Lower bounds from spin-reflection positivity for a C₁₂H₁₂ non-Kekulé diradical with one square in the Hubbard model

The molecule is C₁₂H₁₂, with the SMILES [CH2]C(=C)C=CC(=C)C1=CC([CH2])=C1. Its 12 carbons, numbered in that order, have one π orbital each, and the 12 bonds are 1–2–3, 4–5–6–7, 8–9–10–11, 2–4, 6–8, 8–12 and 10–12. The Hamiltonian is H = −t Σ hᵢⱼ + U Σ nᵢ↑nᵢ↓, where hᵢⱼ = Σσ (c†ᵢσ cⱼσ + h.c.) hops along a bond. Here t = 1 and U = 4, so energies are in units of t.

E(M) is the lowest energy of this finite lattice model with 12 π electrons and Sᶻ = M, that is, with total spin at least M. We certify these energies and the spin gap.

Bounds are rounded outwards (lower ones down, upper ones up), unless marked ≈. Differences and percentages come from the printed numbers.

Atoms 1, 3, 4, 6, 9, 11 and 12 form one sublattice, against five in the other, and we start from half the difference, M = 1. Exchange particles and holes for the down spins, with a sign on one sublattice. A state becomes a 792×792 matrix W, indexed by the occupations a of seven up electrons and b of seven down holes. H acts as L(W) = TW + WT + D∘W, where T is the spinless hopping, ∘ multiplies entries, and D(a, b) = 28 − 4a·b. The cross term is minus a Gram matrix.

Replacing a Hermitian W by |W| can't raise that term and changes no other, so some lowest state has W₀ ⪰ 0 (Lieb). If W ≻ 0 and L(W) ⪰ eW, then E(1) tr(W₀W) = tr(W₀L(W)) ≥ e tr(W₀W). This matrix form of Barta's bound needs only 792×792 factorizations for 627,264 amplitudes. The Hückel levels are ±2.328, ±1.907, ±1.504, ±0.710, ±0.422 and 0 (twice). W = 1 has L(W) = 2T, so the lowest seven give e ≈ 2×(−6.871) = −13.742. The best determinant found gives −5.41899 and a converged Lanczos vector −6.40421. Errors below are measured from the latter, as shares of the correlation energy between the two, 0.98522.

The matrix exp(−βT) is a projected spin-density-wave state, and multiplying its entries by exp(−gD), a Gutzwiller factor, keeps it positive. With tr W² = 1 and δ = 10⁻⁷ added to the diagonal, the largest e and the Rayleigh quotient bracket E(1) (a dash is below −100):

β | g = 0 | g = 0.05 | g = 0.1 | g = 0.2 | g = 0.3
0.3 | [−8.3, −4.8] | [−9.0, −4.4] | [−9.6, −3.9] | [−10.7, −2.9] | [−11.6, −2.0]
0.5 | [−21, −5.54] | [−7.8, −5.51] | [−8.0, −5.2] | [−9.4, −4.2] | [−10.5, −3.1]
0.7 | [−62, −5.3] | [−17, −5.77] | [−7.34, −5.79] | [−8.5, −5.0] | [−9.7, −3.9]
1.5 | [–, −4.0] | [−49, −5.1] | [−19, −5.82] | [−8.5, −6.04] | [−8.7, −5.1]
3 | [–, −3.1] | [−68, −4.4] | [−30, −5.3] | [−15.2, −6.02] | [−12.2, −5.44]
10 | [–, −2.7] | [−88, −4.1] | [−51, −5.1] | [−43, −5.89] | [−45, −5.42]

The best lower bound here, at β = 0.7 and g = 0.1, errs by 95%, and the best upper bound, at β = 1.5 and g = 0.2, by 37%. Lanczos vectors grown from W = 1 needn't be positive, so δ is tuned for their lower bounds.

steps | least eigenvalue of W | δ | E(1) ≥ | error | E(1) ≤ | error
4 | −0.02 | 0.03 | −8.35 | 197% | −5.413 | 101%
8 | −0.009 | 0.1 | −8.50 | 213% | −6.149 | 26%
12 | −0.007 | 0.1 | −9.95 | 360% | −6.310 | 9.6%
16 | −0.005 | 0.1 | −10.89 | 455% | −6.376 | 2.9%
24 | −9×10⁻⁴ | 0.01 | −10.51 | 417% | −6.40344 | 0.078%
32 | −10⁻⁴ | 0.001 | −8.45 | 208% | −6.40418 | 0.0030%

After 120 Lanczos steps, W's eigenvalues begin 0.695, 0.302, 0.254, 0.210 and 0.206, and three of the 792 are below 10⁻⁷. With δ = 10⁻¹⁰ it proves −6.40423 ≤ E(1) ≤ −6.40421, in 12 s. Other sectors go the same way.

M | size of W | free electrons | E(M) ≥ | E(M) ≤ | E(M) − E(M − 1)
0 | 924 | −13.742 | −6.4043 | −6.4042 | –
1 | 792 | −13.742 | −6.4043 | −6.4042 | [−0.0001, 0.0001]
2 | 495 | −12.898 | −6.0323 | −6.0322 | [0.3719, 0.3721]
3 | 220 | −11.478 | −5.3940 | −5.3939 | [0.6382, 0.6384]
4 | 66 | −8.470 | −3.8922 | −3.8921 | [1.5017, 1.5019]
5 | 12 | −4.656 | −2.1538 | −2.1537 | [1.7383, 1.7385]
6 | 1 | 0.000 | 0.0000 | 0.0000 | [2.1537, 2.1538]

So E(1) belongs to a triplet, no state lies more than 0.0001 below it, and the lowest state of higher spin is 0.3719 to 0.3721 above it, against 0.844 for free electrons.